30 strictly correlated electrons in an exponential dot with a Gaussian core

In the continuous plane, 30 electrons have a density ρ that is the sum of a part ∝ exp(−r²), holding 0.5, and a part ∝ exp(−2r/3), holding 29.5. Pairs at distance d repel with w = 1/d. V is the least mean repulsion of any plan, a joint distribution of the 30 positions with density ρ.

Bounds on V and on integrals are rounded outwards (lower ones down, upper ones up), and percentages come from the printed numbers unless stated otherwise. The tangent's constant term is rounded down.

For a closed-form bound, project each position stereographically to a unit vector X in three dimensions, with r = 1.8 on the equator. Then 1/d = cc′/|X − X′| for c² = 3.6/(3.24 + r²). By its tangent in |X − X′|² near 1.45², 1/|X − X′| is at least 0.7064 + 0.328 X·X′. The pair sums are squares of Σc and ΣcX less self-terms, and a mean square is at least the squared mean. With ∫ρc ≥ 18.89, ∫ρc² ≤ 13.61 and |∫ρcX| ≥ 0.44, this gives V ≥ ½[0.7064(18.89² − 13.61) + 0.328(0.44² − 13.61)] ≥ 119.

Upper bounds. The mean number N(r) within r is 1, 2, … at r = 0.411, 0.606, 0.769, 0.918, 1.06, 1.20, 1.33, 1.47, 1.60, 1.74, 1.88, 2.02, 2.17, 2.32, 2.48, 2.64, 2.81, 3.00, 3.19, 3.40, 3.62, 3.87, 4.15, 4.46, 4.82, 5.25, 5.80, 6.56, 7.82. Cut ρ into 3000 thin annuli of equal weight, deal them into 100 equally likely configurations, optimize each one's angles and rotate it at random. Placing electrons at N(r) = t, 1 + t, 2 + t, … for 0 < t < 1 gives V ≤ 141.390, the zigzag t, 2 − t, 2 + t, 4 − t, 4 + t, … gives 141.268, and annealing the deal gives 141.116 (23 s).

Lower bounds. Suppose w ≥ g = u(r) + u(r′) + Σ_{l≤L} K_l(r, r′) cos lθ at all radii and mutual angles θ, where each kernel K_l is positive semidefinite. Summed over all pairs and self-pairs, its term is a sum of squared multipole moments, which average at least those of ρ (zero for l > 0). So V ≥ 29∫ρu + ½∬ρρK₀ − ½Σ∫ρK_l(r, r). A semidefinite program finds g in 22 radial splines, and interval arithmetic checks it everywhere, lowering it slightly where needed. Gaps to the best plan are relative to its repulsion:
L | unknowns | V ≥ | gap | time | g at r = r′ = 2.5
0 | 253 | 97.073 | 31% | 5 s | 0.200
1 | 506 | 123.376 | 13% | 11 s | 0.282 + 0.124 cos θ
2 | 759 | 133.231 | 5.6% | 13 s | 0.331 + 0.195 cos θ + 0.064 cos 2θ
3 | 1012 | 137.548 | 2.5% | 16 s | 0.365 + 0.251 cos θ + 0.110 cos 2θ + 0.041 cos 3θ
4 | 1265 | 139.512 | 1.1% | 16 s | 0.388 + 0.285 cos θ + 0.138 cos 2θ + 0.064 cos 3θ + 0.023 cos 4θ
6 | 1771 | 140.813 | 0.21% | 26 s | 0.417 + 0.332 cos θ + 0.177 cos 2θ + 0.095 cos 3θ + 0.049 cos 4θ + 0.021 cos 5θ + 0.007 cos 6θ
8 | 2277 | 140.997 | 0.084% | 54 s | 0.429 + 0.353 cos θ + 0.194 cos 2θ + 0.111 cos 3θ + 0.061 cos 4θ + 0.032 cos 5θ + 0.015 cos 6θ + 0.005 cos 7θ + 0.001 cos 8θ
12 | 3289 | 141.005 | 0.079% | 83 s | 0.430 + 0.355 cos θ + 0.197 cos 2θ + 0.113 cos 3θ + 0.063 cos 4θ + 0.033 cos 5θ + 0.016 cos 6θ + 0.006 cos 7θ + 0.002 cos 8θ
Terms of g under 0.0005 in size are left out.

So 141.005 ≤ V ≤ 141.116. What follows is uncertified. In the best plan, multipole fluctuations account for 3% of the unrounded gap (l = 1), 2% (l = 2), 3% (l = 4), 4% (l = 5) and 2% (l = 6). The rest is any other l, w − g on the plan's pairs, and discretization.

The bound's derivative approximates the Kantorovich potential v = δV/δρ; a trap −v would balance the repulsion. The last three columns are averages over the best plan, for an electron at r and for the count within r:
r | N(r) | ρ | v − v(11) | r² × outward force | distance to nearest neighbour | count's variance
0.17 | 0.19 | 2.0 | 13.5 | 0.03 | 0.77 | 0.2
0.31 | 0.60 | 1.8 | 13.3 | 0.15 | 0.77 | 0.2
0.89 | 3.81 | 1.2 | 11.9 | 2.38 | 0.83 | 0.4
1.3 | 6.76 | 0.91 | 10.7 | 5.22 | 0.94 | 0.5
1.8 | 10.43 | 0.63 | 9.18 | 9.24 | 1.1 | 0.4
2.2 | 13.21 | 0.48 | 8.09 | 12.51 | 1.3 | 0.7
2.7 | 16.35 | 0.35 | 6.87 | 16.45 | 1.4 | 0.3
3.4 | 20.01 | 0.22 | 5.45 | 21.16 | 1.7 | 0.5
4.1 | 22.84 | 0.14 | 4.30 | 24.55 | 2.0 | 0.9
5.4 | 26.29 | 0.057 | 2.75 | 27.94 | 2.8 | 0.2
8.7 | 29.39 | 0.0063 | 0.714 | 29.75 | 5.2 | 0.2
11 | 29.84 | 0.0014 | 0 | 29.64 | 7.1 | 0.1

How closely the rounded series for g follow w at r = r′ = 2.5 (rounded and not yet lowered, they can slightly exceed it):
θ | w | L = 1 | L = 2 | L = 4 | L = 12
15° | 1.532 | 0.402 | 0.575 | 0.840 | 1.061
30° | 0.773 | 0.389 | 0.532 | 0.692 | 0.754
45° | 0.523 | 0.370 | 0.469 | 0.521 | 0.521
60° | 0.400 | 0.344 | 0.397 | 0.386 | 0.399
75° | 0.329 | 0.314 | 0.326 | 0.308 | 0.328
90° | 0.283 | 0.282 | 0.267 | 0.273 | 0.282
105° | 0.252 | 0.250 | 0.225 | 0.251 | 0.252
120° | 0.231 | 0.220 | 0.202 | 0.229 | 0.231
150° | 0.207 | 0.175 | 0.194 | 0.199 | 0.206
180° | 0.200 | 0.158 | 0.200 | 0.200 | 0.201

Each program's dual is a relaxed pair distribution. In any plan 30 + 2⟨Σ_{i<j} cos lθ⟩ is a mean square, but these distributions need to keep it nonnegative only for l ≤ L:
l | L = 1 | L = 2 | L = 4 | L = 12 | plan
1 | 0.3 | 0.3 | 0.3 | 0.4 | 0.3
2 | −826 | 1.1 | 0.6 | 1.0 | 0.3
3 | 115 | −793 | 2.4 | 1.1 | 1.8
4 | 857 | 145 | 6 | 8 | 4
5 | −107 | 78 | −642 | 1.6 | 2.1
6 | −754 | 777 | 176 | 18 | 18